Lattice gas on a chain with the infinite-range repulsion 36/r², altered at short range

Each site of an infinite chain holds at most one classical particle, and every pair at distance r costs V(r) = 36/r², except that V(2) = 2. Bound the least energy per site, E₀, over all configurations of density θ = 1/4, 3/11, 3/7 or 5/9.

Bounds, including those on the terms of a sum, are rounded outwards (lower ones down, upper ones up) after allowing for numerical error, so even a round value can move by one in the last place. Gaps come from the printed bounds.

Number the particles along the chain. The distance from one to its k-th successor is an integer with mean k/θ. If a potential U is convex, Jensen's inequality says that it costs least when that distance takes only the two nearest integers. Summing over k gives Hubbard's lower bound.

Here V = 36, 2, 4, 9/4, 36/25, 1, … is not convex, as its second difference is −15/4 at r = 3. The greatest convex U below V differs from it in U(3) = 428/245, U(4) = 366/245, U(5) = 304/245 and U(6) = 242/245.

Another bound treats distances below R exactly, by a linear program over the frequencies of R-site windows. The positive tail can be dropped, or kept as a convex potential by extending it linearly inwards. For R = 3 the extension is 15/2 and 23/4 at r = 1 and 2, which leaves 57/2 and −15/4 for the windows. Hubbard's bound on the convex part is then added to theirs.

At θ = 1/4, k = 1 costs at least U(4) ≥ 1.49387 per particle. Each further step in k adds 4 to the distances, and all those terms add at least 1.45110. The sum, times θ, gives E₀ ≥ 0.73624. The most even pattern, 1000 repeated, has E ≤ 0.92528. Repeating 10100000 does better, with E ≤ 0.74424. So Hubbard's bound leaves a gap of 1.1% of that energy. The table gives the lower bounds from windows, with their gaps.

R | tail dropped | tail kept
3 | 0 (100%) | −0.01223 (102%)
6 | 0.25000 (66%) | 0.73777 (0.87%)
8 | 0.37499 (50%) | 0.73777 (0.87%)
10 | 0.51562 (31%) | 0.73777 (0.87%)

So 0.73777 ≤ E₀ ≤ 0.74424.

At θ = 3/11, k = 1 to 3 cost at least (U(3) + 2U(4))/3 ≥ 1.578231, (2U(7) + U(8))/3 ≥ 0.677295 and U(11) ≥ 0.297520 per particle. Each further 3 in k adds 11 to the distances, and all those terms add at least 0.760859. The sum, times θ, gives E₀ ≥ 0.90379. The most even pattern, 10010001000 repeated, has E ≤ 1.24610. Domains that repeat 101000010100000 on 15/22 and 1010000 on 7/22 of the chain do better, with E ≤ 0.93035. So Hubbard's bound leaves a gap of 2.9%.

R | tail dropped | tail kept
3 | 0 (100%) | 0.22336 (76%)
6 | 0.37500 (60%) | 0.92245 (0.85%)
8 | 0.53409 (43%) | 0.92245 (0.85%)
10 | 0.66193 (29%) | 0.92445 (0.63%)

So 0.92445 ≤ E₀ ≤ 0.93035.

At θ = 3/7, k = 1 to 3 cost at least (2U(2) + U(3))/3 ≥ 1.9156462, (U(4) + 2U(5))/3 ≥ 1.3251700 and U(7) ≥ 0.7346938 per particle. Each further 3 in k adds 7 to the distances, and all those terms add at least 1.8818574. The sum, times θ, gives E₀ ≥ 2.5103. The most even pattern, 1010100 repeated, has E ≤ 2.9971. Repeating 10101010101000 does better, with E ≤ 2.8089. So Hubbard's bound leaves a gap of 11%.

R | tail dropped | tail kept
3 | 0.5714 (80%) | 2.4613 (12%)
6 | 1.5178 (46%) | 2.7718 (1.3%)
8 | 1.8749 (33%) | 2.8020 (0.25%)
10 | 2.0758 (26%) | 2.8068 (0.075%)

So 2.8068 ≤ E₀ ≤ 2.8089.

At θ = 5/9, k = 1 to 5 cost at least (U(1) + 4U(2))/5 = 8.8, (2U(3) + 3U(4))/5 ≥ 1.59510, (3U(5) + 2U(6))/5 ≥ 1.13959, (4U(7) + U(8))/5 ≥ 0.70025 and U(9) ≥ 0.44444 per particle. Each further 5 in k adds 9 to the distances, and all those terms add at least 2.01848. The sum, times θ, gives E₀ ≥ 8.1654. The most even pattern, 110101010 repeated, has E ≤ 8.9874. Repeating 111010101010101010 does better, with E ≤ 8.8472. So Hubbard's bound leaves a gap of 7.7%.

R | tail dropped | tail kept
3 | 4.8888 (45%) | 8.5706 (3.1%)
6 | 6.7294 (24%) | 8.8121 (0.40%)
8 | 7.3110 (17%) | 8.8356 (0.13%)
10 | 7.6417 (14%) | 8.8430 (0.047%)

So 8.8430 ≤ E₀ ≤ 8.8472.

The linear programs took 0.7 s.